Gap of a frustration-free condensate with 4 modes

N bosons with annihilators a, b, c, d have the Hamiltonian H/N, where H = 2B₁†B₁ + B₂†B₂ + B₃†B₃ + B₄†B₄ + 2B₅†B₅ + 2B₆†B₆ + B₇†B₇ and
B₁ = ab − ad
B₂ = ac − bd
B₃ = ac − cd
B₄ = ad − bc
B₅ = b² − d²
B₆ = bc − c²
B₇ = bd − cd
Bound the least nonzero level Δ as N → ∞.

All bounds are rounded outwards (lower ones down, upper ones up). The percentage width comes from the printed bounds.

H is a sum of positive terms hᵢⱼ, one for each pair of particles. On monomials in the creation operators it acts by differentiation, and is an integer matrix. Two particles: H = [[2,−2,0,0], [−2,3,−1,0], [0,−1,3,−4], [0,0,−2,4]] on ab,ad,bc,c²; H = [[2,−1,−1], [−1,2,−1], [−1,−1,2]] on ac,bd,cd; H = [[4,−4], [−4,4]] on b²,d²; and H = 0 on any other pair. So a pair term has norm 8.

Upper bounds. A condensate φ on which every B vanishes has zero energy. Move one boson to an eigenvector of the weighted sum of ∇B∇Bᵀ/|φ|². That state is an eigenstate of H/N up to an error of order 1/√N, so each nonzero eigenvalue x is at least Δ. For example, by amplitudes a:b:c:d,
1:0:0:0 has [[0,0,0,0], [0,2,0,−2], [0,0,2,0], [0,−2,0,3]], x(x − 2)(x² − 5x + 2) = 0, so Δ ≤ (5 − √17)/2 ≤ 0.4385.
1:1:1:1 has [[3,−2,0,−1], [−2,15,−3,−10], [0,−3,5,−2], [−1,−10,−2,13]]/4, x(8x³ − 72x² + 158x − 89) = 0, so Δ ≤ 0.8854.

Lower bounds. H² sums products of pair terms that coincide (≥ 0), share one particle (T) or are disjoint (R ≥ 0). If T + tR ≥ κH for n particles and some fixed t, averaging over the n-subsets of N particles gives T + tR(n − 3)/(N − 3) ≥ κH(N − 2)/(n − 2). For large N the left side is at most H², so Δ ≥ κ/(n − 2).

Lower bounds on Δ as n grows. Knabe's version uses only the n-particle gap ε and the pair term's norm, and the other columns are κ/(n − 2):
n | largest matrix | gap ε of H ≥ | Knabe (ε − 8)/(n − 2) | t = 0 | t = 1 | t = 100 | seconds
3 | 19 | 0.6878 | none | fails (≈ −2.4) | fails (≈ −2.4) | fails (≈ −2.4) | 0.03
4 | 34 | 1.203 | none | fails (≈ −0.79) | fails (≈ −0.21) | 0.234 | 0.04
5 | 55 | 1.602 | none | fails (≈ −0.15) | 0.0977 | 0.393 | 0.04
7 | 119 | 2.45 | none | 0.116 | 0.233 | 0.4295 | 0.09
10 | 285 | 3.78 | none | 0.173 | 0.314 | 0.4346 | 0.5

So 0.4346 ≤ Δ ≤ 0.4385, a width of 0.89% of the upper bound. A worst state (uncertified) at n = 10, t = 100 has mean composition 90:6:≈0:4%, against 100:0:0:0% for the best condensate above.